Relaxation rate of a facilitated spin chain with a softened constraint

In equilibrium the sites of an infinite chain independently hold 0 or 1, with probabilities 2/3 and 1/3. Site i is redrawn at rate 1 if at least one of the sets {i − 2, i + 1}, {i − 1, i + 1}, {i + 1, i + 2} and {i − 2, i − 1, i + 2} holds only 1's, and at rate 1/20 otherwise. Bound the generator's gap Δ.

All bounds are rounded outwards (lower ones down, upper ones up). The percentage width comes from the printed bounds, as does the percentage after “at least”, which is rounded down.

Minus the generator is H = Σhᵢ, where hᵢ = g(1 − average over site i), and the rate g depends on the context, which is written with a dot for that site. Comparison with independent sites gives Δ ≥ 1/20.

On 2 free sites (in parentheses) between fixed ones, the slowest blocks of H are
00(00,01,10,11)00 (and 1 more with this spectrum): [[2,−1,−1,0], [−2,3,0,−1], [−2,0,3,−1], [0,−2,−2,4]]/60, eigenvalues 0, 1/20 (×2), 1/10
00(00,01,10,11)10 (and 3 more with this spectrum): [[2,−1,−1,0], [−2,22,0,−20], [−2,0,22,−20], [0,−40,−40,80]]/60, characteristic polynomial x(30x − 11)(30x² − 52x + 3), eigenvalues 0, (26 − √586)/30, 11/30, (26 + √586)/30
00(00,01,10,11)11 (and 3 more with this spectrum): [[21,−20,−1,0], [−40,60,0,−20], [−2,0,22,−20], [0,−40,−40,80]]/60, characteristic polynomial x(x − 1)(60x² − 123x + 25), eigenvalues 0, 0.229, 1, 1.82
01(00,01,10,11)00 (and 3 more with this spectrum): [[2,−1,−1,0], [−2,22,0,−20], [−2,0,3,−1], [0,−40,−2,42]]/60, characteristic polynomial x(20x − 1)(600x² − 660x + 41), eigenvalues 0, 1/20, (33 − √843)/60, (33 + √843)/60

On 3 free sites, the slowest blocks of H are
00(000,001,010,011,100,101,110,111)00: [[3,−1,−1,0,−1,0,0,0], [−2,4,0,−1,0,−1,0,0], [−2,0,4,−1,0,0,−1,0], [0,−2,−2,24,0,0,0,−20], [−2,0,0,0,4,−1,−1,0], [0,−2,0,0,−2,24,0,−20], [0,0,−2,0,−2,0,5,−1], [0,0,0,−40,0,−40,−2,82]]/60, characteristic polynomial x(20x − 1)(10x − 1)(1800x² − 840x + 47)(36000x³ − 67800x² + 11060x − 407), eigenvalues 0, 1/20, 0.0544, (14 − √102)/60, 1/10, …
01(000,001,010,011,100,101,110,111)00: [[3,−1,−1,0,−1,0,0,0], [−2,23,0,−20,0,−1,0,0], [−2,0,23,−1,0,0,−20,0], [0,−40,−2,62,0,0,0,−20], [−2,0,0,0,4,−1,−1,0], [0,−2,0,0,−2,24,0,−20], [0,0,−40,0,−2,0,43,−1], [0,0,0,−40,0,−40,−2,82]]/60, characteristic polynomial x(20x − 1)(20x − 21)(600x² − 660x + 41)(18000x³ − 39600x² + 11895x − 707), eigenvalues 0, 1/20, (33 − √843)/60, 0.0799, 0.265, …

Upper bounds. A test function Σₓe^(ikx)uₓ gives Δ ≤ f/S, its Dirichlet form over its variance, per site. Below, [w] is 1 where the string w occurs and 0 elsewhere. For u = [000] at k = 0, f sums probability × rate × |change|² over one direction of each move that contributes: 00(1→0)00 16/243 × 1/30 × 9; 00(1→0)01 8/243 × 1/30 × 4; 00(1→0)10 8/243 × 1/30 × 1; 00(1→0)11 4/243 × 2/3 × 1; 10(1→0)00 8/243 × 1/30 × 4; 10(1→0)01 4/243 × 1/30 × 1; 1(1→0)00 4/81 × 1/30 × 1. S is the Fourier sum of the covariances at all distances, and both come from unrounded values. The best few distinct bounds from each length of string, with k the best multiple of π/2 or π/3 for each u:
u | mean | covariance at distance 0, 1, … | k | S | f | Δ ≤
[0] | 2/3 | 2/9 | 0 | 2/9 | 16/243 | 8/27
[00] | 4/9 | 20/81, 8/81 | 0 | 4/9 | 68/1215 | 17/135
[10] | 2/9 | 14/81, −4/81 | π | 22/81 | 44/729 | 2/9
[000] | 8/27 | 152/729, 80/729, 32/729 | 0 | 376/729 | 52/1215 | 39/470
[100] | 4/27 | 92/729, −16/729, −16/729 | π/2 | 124/729 | 8/243 | 6/31
[0000] | 16/81 | 1040/6561, 608/6561, 320/6561, 128/6561 | 0 | 3152/6561 | 0.0411 | 0.0856
[00000] | 32/243 | 0.114, 0.0704, 0.0412, 0.0217, … | 0 | 0.398 | 0.0366 | 0.0920
[000000] | 64/729 | 0.0801, 0.0508, 0.0313, 0.0183, … | 0 | 0.308 | 0.0310 | 0.101
Optimizing u on 2, 3, 7, 9 sites (2, 4, 64, 256 parameters, 0.7 s) gives Δ ≤ 0.120, 0.0806, 0.07098, 0.07084 at k = 0.

Lower bounds. Let εₘ be the least nonzero level of m consecutive terms with the worst fixed boundary. Terms more than 2 apart commute, so their products are ≥ 0, and ‖h‖ ≤ 1. Squaring the block and adding its translates, as Knabe did, then gives Δ ≥ (mεₘ − 2²)/(m − 2), which no length below makes positive. More flexibly, a semidefinite program makes Σᵢⱼhᵢhⱼ/(m − |i − j|) − γΣhᵢ/m + Y⊗1 − 1⊗Y ≥ 0 on the block, where Y acts on the excited states of m − 1 terms, within each class of strings that they connect. Over all translates Y cancels and only distant products are missing, so H² ≥ γH and Δ ≥ γ.
m | largest matrix | εₘ ≥ | that boundary | unknowns in Y | γ | seconds
3 | 8 | 1/20 | 00…00 | 96 | fails (≈ −0.13) | 0.05
4 | 16 | 1/20 | 00…00 | 448 | 0.0576 | 0.2
5 | 32 | 1/20 | 00…00 | 1920 | 0.0690 | 3
6 | 64 | 1/20 | 00…00 | 7936 | 0.07042 | 88
7 | 128 | 0.049999 | 00…00 | – | not run | 0.1
8 | 256 | 0.049999 | 00…00 | – | not run | 0.5

What mattered at m = 5. Each version of that inequality is limited by a worst block state (uncertified), whose products at distance 0, 1, … add up to about the best γ, in units of its energy. With Y = 0 it has 3, 1, 25, 8, 63% of its energy on successive terms, whereas Y forces equal shares.
version | % of its energy in the leading contexts | products by distance | γ
Y = 0 | 11·01: 35, 01·01: 14, 00·01: 14, 00·11: 7, the rest: 30 | 0.647, −0.095, −0.660, 0.010, 0.004 | none
no products beyond distance 2 | 00·00: 18, 00·11: 13, 10·00: 10, 01·00: 9, the rest: 50 | 0.4032, −0.1841, −0.2013 | 0.0177
full | 00·00: 45, 10·00: 12, 00·01: 11, 00·10: 9, the rest: 23 | 0.1586, −0.0479, −0.0583, 0.0131, 0.0036 | 0.0690

So 0.07042 ≤ Δ ≤ 0.07084, a width of 0.59% of the upper bound. The level ε₈ ≤ 0.050001, with ≈0, ≈0, ≈0, ≈0, ≈0, ≈0, ≈0, 100% of its energy on successive terms (averaged over its degenerate states), lies at least 28% below Δ: the ends put it inside the bulk gap.